Bounds from closed walks for the attractive Hubbard model on a two-dimensional net with 10-rings and four sites per cell at n = 1

Spin-½ electrons move on an infinite two-dimensional lattice with sites A, B, C and D in each cell. Each cell's bonds, with the far end's cell offset in brackets, are of three types:
  α: A–C, B–D, with t = 1
  β: A–D, with t = 1
  γ: B–C(1,0), B–C(0,1), with t = 1.5
Coordination numbers are 2 for A and D, and 3 for B and C.

  H = −Σ_bonds t T_ij + Σ_sites U d_i,

with T_ij = Σ_σ (c†_iσ c_jσ + h.c.), n_i = n_i↑ + n_i↓ and d_i = n_i↑ n_i↓. Here U = −4. There is n = 1 electron per site, and e is the ground-state energy per site. What do closed walks prove about e and ⟨d⟩?

Bounds are rounded outwards (lower ones down, upper ones up). Gaps come from the printed bounds, as does the percentage after “at least”, which is rounded down.

The Langer–Mattis bound. The lattice is bipartite, with A and B on one side and C and D on the other, so averaging over particle–hole conjugation makes every ⟨n_iσ⟩ = ½. Then b_iσ = (2n_i,−σ − 1)c_iσ has {b, b†} = 1 and ⟨{c, b†}⟩ = 0, so c and b obey Pauli's principle as two orbitals would. Since d = (c†b + b†c)/4 + n_σ/2, H is quadratic in them apart from U/4 per site, and a level ε of the hopping matrix gives the block [[ε, −0.5], [−0.5, 0]] for each spin. Filling the negative levels gives
  e ≥ −1 − avg √(ε² + 1),
where avg is the mean over that matrix's spectrum. The Fermi sea in a staggered potential ±Δ, averaged over its sign, has ⟨d_i⟩ = ¼ + m_i², m_i being its staggered shift of ⟨n_i↑⟩. With |U|m² ≥ 2Δm − Δ²/|U|,
  e ≤ −1 + Δ²/4 − avg √(ε² + Δ²).

At wave vector k the levels solve ε⁴ − (7.5 + 4.5 cos(k₁ − k₂))ε² + 5.5 − 3 cos k₁ − 3 cos k₂ + 4.5 cos(k₁ − k₂) = 0. Let w count the walks of j steps to each site, weighted by the product of their t. Then Σw², averaged over the start, is M_2j = avg ε^2j.
  From A (and likewise D), by j:
    1: 1 on C, D. Σw² = 2.
    2: 2 on A; 1.5 on B(−1,0), B(0,−1); 1 on B. Σw² = 9.5.
    3: 6.5 on C; 3 on D; 2.25 on C(−1,1), C(1,−1); 1.5 on D(−1,0), D(0,−1), C(0,1), C(1,0). Σw² = 70.375.
    4: 14.625 on B(−1,0), B(0,−1); 9.5 on A; 7.5 on B; 3.375 on B(−2,1), B(1,−2); 2.25 on A(−1,1), B(−1,1), A(1,−1), B(1,−1); 1.5 on A(−1,0), A(0,−1), A(0,1), A(1,0). Σw² = 626.3125.
    5: 53.375 on C; 29.25 on C(−1,1), C(1,−1); 17 on D; 16.125 on D(−1,0), D(0,−1), C(0,1), C(1,0); 5.0625 on C(−2,2), C(2,−2); 4.5 on D(−1,1), D(1,−1); 3.375 on D(−2,1), C(−1,2), D(1,−2), C(2,−1); 1.5 on C(−1,0), C(0,−1), D(0,1), D(1,0). Σw² ≈ 6035.4.
  From B (and likewise C), by j:
    1: 1.5 on C(0,1), C(1,0); 1 on D. Σw² = 5.5.
    2: 5.5 on B; 2.25 on B(−1,1), B(1,−1); 1.5 on A(0,1), A(1,0); 1 on A. Σw² = 45.875.
    3: 13.125 on C(0,1), C(1,0); 6.5 on D; 3.375 on C(−1,2), C(2,−1); 2.25 on D(−1,1), D(1,−1); 1.5 on D(0,1), D(1,0); 1 on C. Σw² = 425.1875.
    4: 45.875 on B; 27 on B(−1,1), B(1,−1); 14.625 on A(0,1), A(1,0); 7.5 on A; 5.0625 on B(−2,2), B(2,−2); 3.375 on A(−1,2), A(2,−1); 2.25 on A(−1,1), A(1,−1); 1.5 on B(−1,0), B(0,−1), B(0,1), B(1,0). Σw² ≈ 4139.7.
Carried on to j = 6, this gives M_2 = (2 × 2 + 2 × 5.5)/4 = 3.75, M_4 = (2 × 9.5 + 2 × 45.875)/4 = 27.6875, M_6 = (2 × 70.375 + 2 × 425.1875)/4 = 247.78125, M_8 ≈ 2383.0, M_10 ≈ 23772 and M_12 ≈ 242530. Numbers marked ≈ are rounded from exact fractions, which the later steps use.

In x = ε², the square root has negative even derivatives and positive odd ones. So Gauss's quadrature overestimates its mean, and Radau's, with an extra node at x = 0, underestimates it.
  One Gauss node, at M_2: e ≥ −1 − √(3.75 + 1) ≥ −3.1795.
  One Radau node, at M_4/M_2 = 443/60 with weight M_2²/M_4 = 225/443, and Δ = 1.5: −1 + 0.5625 − (218/443) × 1.5 − (225/443)√(443/60 + 2.25) gives e ≤ −2.7520.
More nodes are zeros of the orthogonal polynomials P_(j+1) = εP_j − a_j P_(j−1), with a_j = 3.75, 109/30, 41621/13080, ≈2.2027, ≈3.4726, ≈2.4544. An equation with ≈ has rounded coefficients, and the nodes solve the exact one. Each sum is of weight × square root, and its bound is certified from unrounded values.
  Gauss, to M_6: 3488x² − 36852x + 41621 = 0 at 1.28592 and 9.27945; 0.69174 × 1.51193 + 0.30826 × 3.20616 ≈ 2.03419, so e ≥ −3.0342.
  Radau, to M_8, Δ = 1.35: x² − 12.768x + 28.196 ≈ 0 at 2.839996 and 9.928024; 0.283838 × 1.350000 + 0.474049 × 2.159281 + 0.242113 × 3.427904 ≈ 2.236726, so e ≤ −2.7811.
  Gauss, to M_10: x³ − 16.241x² + 64.884x − 41.437 ≈ 0 at 0.78565, 5.08712 and 10.36781; 0.54525 × 1.33628 + 0.26382 × 2.46721 + 0.19093 × 3.37162 ≈ 2.02325, so e ≥ −3.0233.
  Radau, to M_12, Δ = 1.33: x³ − 18.695x² + 96.223x − 110.64 ≈ 0 at 1.61019, 6.47844 and 10.60638; 0.17754 × 1.33000 + 0.45971 × 1.83823 + 0.20294 × 2.87182 + 0.15981 × 3.51785 ≈ 2.22618, so e ≤ −2.7839.
Walks of 16 steps give −3.0216 ≤ e ≤ −2.7843, and of 24 or 32 steps give −3.0212 ≤ e ≤ −2.7843, in <0.1 s. By Radau's rule the lower formula is at most −3.0211.

Anderson's bound instead spreads one cell of H − μN over equivalent terms of an operator h on the sites A00 B00 C00 D00 C01 C10, numbered from 1, and takes its lowest level over all particle numbers. Sites are named by position, so B10 is site B of cell (1,0). The best weights, at μ = −2, round to
  h = −0.41 T_13 − 1.59 T_24 − T_14 − 3(T_25 + T_26)/2 − 2.99 d_1 − 5.01 d_4 − 7.92 d_2 + 0.07 d_3 − 0.15(d_5 + d_6)/2 + 1.5 n_1 + 2.5 n_4 + 3.96 n_2 − 0.03 n_3 + 0.07(n_5 + n_6)/2.
With 0, 1, 2, … electrons the lowest levels are about 0.00, −1.04, −3.27, −3.45, −4.185, −4.184, −4.188, −4.190, −4.186, −3.46, −3.27, −1.04, 0.00. The proved minimum gives e ≥ [−4.1897 − 2 × 4]/4 ≥ −3.0475. A separate certificate, not shown, has less rounded coefficients, and its own minimum over all particle numbers gives −3.0465.
Below, U varies, and the best bounds' gap is relative to U/2 minus the upper bound.
U | Langer–Mattis | cluster | upper bound | gap
−1 | −1.9538 | −2.0663 | −1.9206 | 2.3%
−2 | −2.2782 | −2.3640 | −2.1726 | 9.0%
−4 | −3.0212 | −3.0465 | −2.7843 | 30%
−8 | −4.7117 | −4.6597 | −4.4444 | 48%
−16 | −8.4259 | −8.3456 | −8.2310 | 50%
The cluster is better at U = −8 and −16. At large |U| the two formulas tend to U/2 − 7.5/|U| and U/2 − 3.75/|U|.

At U = −4, a matrix-product state of bond dimension 120 on independent strips improves the upper bound to −2.8148, so at least 12% of the gap between the two 32-step bounds lies on the upper side. Thus −3.0212 ≤ e ≤ −2.8148. The lower bound comes from walks of 32 steps, by a separate certificate that is not shown. Since e is concave in U with slope ⟨d⟩, the chord to U = −1 gives ⟨d⟩ ≥ (−1.9538 + 2.8148)/3 ≥ 0.287, and that to U = −16 gives ⟨d⟩ ≤ (−2.8148 + 8.3456)/12 ≤ 0.461. Uncertified, the lower formula's slope is 0.394, and the best trial state has 0.387.